Moment hierarchy for the mixed-field Ising antiferromagnet on a partly bond-decorated maple-leaf lattice, J = (0.5, 1, 0.3), g = 1.2, h = 0.25

Spins 1/2 with Pauli matrices X, Y, Z sit on the infinite maple-leaf lattice with an extra site on each bond of one kind. Its 2D cell has nine sites (A1 to A6, B1 to B3), and B2(−1,0) is B2 shifted by (−1,0) cells. Each cell's 18 bonds form three symmetry classes:
class 1, J₁ = 0.5: A1–A2, A1–A5, A2–A5, A3–A4, A3–A6, A4–A6 (original bonds, making triangles)
class 2, J₂ = 1: A1–B3, A2–B2, A3–B1, A4–B2(−1,0), A5–B1, A6–B3(0,1) (making three-site paths)
class 3, J₃ = 0.3: A1–A3(0,−1), A1–A4(1,0), A2–A3, A2–A6(1,0), A4–A5, A5–A6(0,−1) (original bonds, making hexagons)
H = Σ J ZᵢZⱼ − h Σ Xᵢ − g Σ Zᵢ counts each bond once, with g = 1.2 and h = 0.25. Bound the ground-state energy per site, e.

Bounds and proved ranges are rounded outwards (lower ends down, upper ends up). Gaps and percentages come from the printed numbers.

Let z₁, z₂, z₃ be the means of ⟨ZZ⟩ over each class, x(A), x(B) those of ⟨X⟩ over each letter's sites and m(A), m(B) those of ⟨Z⟩ over each letter's sites. Then e = (1/3)z₁ + (2/3)z₂ + 0.2 z₃ − (1/6)x(A) − (1/12)x(B) − 0.8 m(A) − 0.4 m(B). A site's X term anticommutes with its half of its bonds plus its Z term, of norm 2.5 at an A site and 2.2 at a B site. Their squares add, so e ≥ −(2/3)√(0.25² + 2.5²) − (1/3)√(0.25² + 2.2²) ≥ −2.4131.

Any state bounds e from above. These repeat a unit along the given cell vectors, perhaps with commuting or disjoint gates on top, so that interval arithmetic can evaluate them on the infinite lattice.
optimized unit | repeated by | e ≤
nine unentangled spins | (1,0) (0,1) | −0.9987
nine spins with 18 commuting gates exp(−iθSᶻSᶻ), one a bond, in local axes | (1,0) (0,1) | −0.9990
one 15-site and one 12-site cluster | (1,3) (1,0) | −0.9993
one 15-site and one 12-site cluster joined by three 4-site gates | (1,3) (1,0) | −0.9993

The matrix ⟨P†Q⟩ over any list of operators is positive semidefinite in every state. A ground state averaged over symmetries keeps its energy, so entries can be equated under translations and 6 point operations, and many vanish or coincide by spin symmetries and time reversal. Optimizing over the remaining entries, or moments, is a semidefinite program, whose dual certificate is verified in interval arithmetic. Lists are centred on A1 and B1, with 1 included, and reach is the sum of an operator's sites' distances from the centre, in bonds. For example, with A1, A2, B3, A3(0,−1) as sites 0 to 3, the matrix's real part includes
P \ Q | Z₀ | Z₁ | Z₂ | Z₃ | iY₀
Z₀ | 1 | z₁ | z₂ | z₃ | x(A)
Z₁ | z₁ | 1 | ⟨Z₁Z₂⟩ | ⟨Z₁Z₃⟩ | 0
Z₂ | z₂ | ⟨Z₁Z₂⟩ | 1 | ⟨Z₂Z₃⟩ | 0
Z₃ | z₃ | ⟨Z₁Z₃⟩ | ⟨Z₂Z₃⟩ | 1 | 0
iY₀ | x(A) | 0 | 0 | 0 | 1

rung | operators added (how many at each centre) | moments | e ≥ | relative gap to −0.9993 | seconds
1 | X, Y, Z to reach 1 (18+9); H's own bond strings to reach 1 (5+2) | 88 | −1.0517 | 5.2% | <0.1
2 | X, Y, Z to reach 2 (51+27); H's own bond strings to reach 2 (6+2) | 321 | −1.0209 | 2.2% | <0.1
3 | other Pauli strings on bonds to reach 2 (48+16) | 1032 | −1.0020 | 0.27% | 0.5
4 | X, Y, Z to reach 3 (102+69); H's own bond strings to reach 7 (89+64) | 4279 | −1.0010 | 0.17% | 19

Starting from rung 3's −1.0020, each group of operators is either dropped or extended by one shell, and the extensions' gains were used to choose rung 4:
operators | e ≥ if dropped | next reach (how many) | moments | e ≥ if extended
X, Y, Z | −1.0144 | 3 (102+69) | 2107 | −1.0019
H's own bond strings | −1.0393 | 3 (21+10) | 1439 | −1.0012
other Pauli strings on bonds | −1.0209 | not run | – | –
Dropping H's own bond strings costs most, 0.0373 or 1381% of that rung's gap. Of the extensions that were run, that of H's own bond strings gains most, 0.0008 or 30% of that rung's gap.

Rung 4 raises the −2.4131 found by hand to −1.0010, with a separate certificate that isn't printed. So −1.0010 ≤ e ≤ −0.9993. Diagonalizing 9 sites with periods (1,0) (0,1) gives an uncertified −0.9991, which the upper bound rules out for the infinite lattice. Minimizing and maximizing a mean under rung 3 and e ≤ −0.9993 bounds it too.
symmetry-averaged mean | rung 4, uncertified | best trial state | proved range
z₁ | −0.322 | −0.323 | −0.333 to −0.299
z₂ | −0.942 | −0.954 | −0.977 to −0.876
z₃ | −0.340 | −0.327 | not run
x(A) | 0.168 | 0.144 | not run
x(B) | 0.258 | 0.238 | not run
m(A) | 0.326 | 0.332 | not run
m(B) | −0.282 | −0.298 | −0.322 to −0.192
ZZ on A1–B2 (2 steps) | 0.338 | not run | 0.247 to 0.430
ZZ on A1–A6(0,−1) (2 steps) | 0.958 | not run | 0.862 to 0.989
ZZ on A1–B1(1,0) (3 steps) | −0.862 | not run | −0.975 to 0.388
ZZ on A1–B2(−1,−1) (3 steps) | 0.313 | not run | not run
ZZ on A1–B3(1,0) (4 steps) | 0.323 | not run | not run

At other values of g, rung 3 and a state with commuting gates, its repeating unit and angles chosen afresh for each row, give these bounds, beside some of the rung's uncertified means:
g | e ≥ | e ≤ | relative gap | m(A) | m(B) | ZZ on A1–B2
0.45 | −0.9344 | −0.9133 | 2.3% | 0.06 | −0.06 | 0.57
0.7 | −0.9469 | −0.9408 | 0.65% | 0.23 | −0.22 | 0.42
0.95 | −0.9724 | −0.9693 | 0.32% | 0.31 | −0.29 | 0.35
1.45 | −1.0346 | −1.0309 | 0.36% | 0.32 | −0.23 | 0.35
1.7 | −1.0748 | −1.0685 | 0.59% | 0.32 | −0.07 | 0.36
2.2 | −1.2514 | −1.2333 | 1.5% | 0.39 | 0.81 | 0.41